Temple and Schur bounds for Cu₄Mn as an edge-capped cubane

Site 1 is Mn²⁺ (s = 5/2); sites 2, 3, 4, 5 are Cu²⁺ (s = 1/2). H = Σ J Sᵢ·Sⱼ over 8 bonds (model values, cm⁻¹):
J = 100 on 2–3, 3–4
J = 30 on 1–2, 1–3, 2–4
J = 20 on 1–4
J = 10 on 2–5
J = 9 on 1–5
Bound E(S), the lowest energy of total spin S, and find the ground state's spin.

Bounds are rounded outwards (lower ones down, upper ones up), and the squared elements w and the terms of Schur's sum are rounded up. Errors and differences come from the printed numbers.

With S(…) summing spins, H is H₀ = 30 S₂·S₄ + 100 S(2,4)·S₃ + 30 S₁·S(2,3,4) + 9 S(1,2,3,4)·S₅ plus V = −10 S₁·S₄ + S₂·S₅ − 9 S₃·S₅ − 9 S₄·S₅. If S(2,4), S(2,3,4) and S(1,2,3,4) have spins a, b and c, H₀ has Kambe's levels ε = −35 a(a+1) + 35 b(b+1) + 10.5 c(c+1) + 4.5 S(S+1) − 194.625. Piece by piece,
  −10 S₁·S₄ ≥ −10×(5/2)×(1/2) = −12.5
  S₂·S₅ ≥ −(1/2)×(1/2 + 1) = −0.75
  −9 S₃·S₅ ≥ −9×(1/2)×(1/2) = −2.25
  −9 S₄·S₅ ≥ −9×(1/2)×(1/2) = −2.25
So V ≥ −12.5 − 0.75 − 2.25 − 2.25 = −17.75.

By Weyl, a sector's nth level is at least its nth ε − 17.75; ρ is this bound for n = 2. Its first Kambe state has ⟨H⟩ = η ≥ E, where each bond of V adds J × projection factors × the dot product of the groups it joins. V's squared elements w to other states follow from 6j symbols, and only nonzero ones are listed. Temple gives E ≥ η − Σw/(ρ − η) if η < ρ. The Schur complement gives E ≥ L if L < ρ and Σ w/(ε − 17.75 − L) ≤ η − L.

S = 3/2, 4 multiplets: (a, b, c) = (1, 1/2, 2) at ε = −158.5, (1, 3/2, 1) at −95.5, (0, 1/2, 2) at −88.5, (1, 3/2, 2) at −53.5.
  η = −158.5 − 10×(2/3)×(−7/4) + 1×(−1/9)×(−3/2) − 9×(1/18)×(−3/2) − 9×(−1/9)×(−3/2) = −1769/12, between −147.417 and −147.416, and ρ = −113.25.
  To (1, 3/2, 1) at −95.5: w = (1 + 2×9 − 9)²×1/32 = 3.125
  To (0, 1/2, 2) at −88.5: w = (−7×10 + 1 + 9)²×1/48 = 75
  To (1, 3/2, 2) at −53.5: w = (−4×10 − 1 − 2×9 + 9)²×7/288 < 60.77
  Temple: E ≥ −147.417 − 138.895/34.166 ≥ −151.49.
  Schur: L = −149.99 works, as 3.125/36.74 + 75/43.74 + 60.77/78.74 ≤ 0.086 + 1.715 + 0.772 = 2.573 ≤ 2.573.

S = 5/2, 6 multiplets: (a, b, c) = (1, 1/2, 2) at ε = −136, (1, 1/2, 3) at −73, (0, 1/2, 2) at −66, (1, 3/2, 2) at −31, …
  η = −136 − 10×(2/3)×(−7/4) + 1×(−1/9) − 9×(1/18) − 9×(−1/9) = −2231/18, between −123.945 and −123.944, and ρ = −90.75.
  To (1, 1/2, 3) at −73: w = (2×1 + 9 − 2×9)²×35/1296 < 1.324
  To (0, 1/2, 2) at −66: w = (−21×10 − 2×1 − 2×9)²×1/432 < 122.5
  To (1, 3/2, 2) at −31: w = (−6×10 + 1 + 2×9 − 9)²×7/648 < 27.01
  To (0, 1/2, 3) at −3: w = (1 + 9)²×35/432 < 8.102
  To (1, 3/2, 3) at 32: w = (1 + 2×9 − 9)²×7/324 < 2.161
  Temple: E ≥ −123.945 − 161.097/33.194 ≥ −128.80.
  Schur: L = −127.24 works, as 1.324/36.49 + 122.5/43.49 + 27.01/78.49 + 8.102/106.49 + 2.161/141.49 ≤ 0.037 + 2.817 + 0.345 + 0.077 + 0.016 = 3.292 ≤ 3.295.

S = 1/2, 1 multiplet: (a, b, c) = (1, 3/2, 1) at ε = −109.
  η = −109 − 10×(1/3)×(−21/4) + 1×(−1/4)×(−1) − 9×(−1/4)×(−1) − 9×(−1/4)×(−1) = −95.75, which is E.

Diagonalization certifies −149.463 ≤ E(3/2) ≤ −149.462. Errors from that upper end, relative to η − E ≈ −147.416 + 149.462 = 2.046, with Schur and Ritz keeping the lowest Kambe states exactly:
  Weyl: ≥ −176.25 (1309%)
  Temple: ≥ −151.49 (99.1%)
  1 state: ≥ −149.99 (26%), ≤ −147.416 (100%)
  2 states: ≥ −149.92 (22%), ≤ −147.46 (97.8%)
  3 states: ≥ −149.74 (14%), ≤ −148.73 (36%)

For other spins Weyl gives E(7/2) ≥ −59.25 from (1, 1/2, 3), E(9/2) ≥ 170.25 from (1, 3/2, 4). So S = 3/2 is lowest, by between −127.24 + 149.462 = 22.222 and −123.944 + 149.463 = 25.519 cm⁻¹.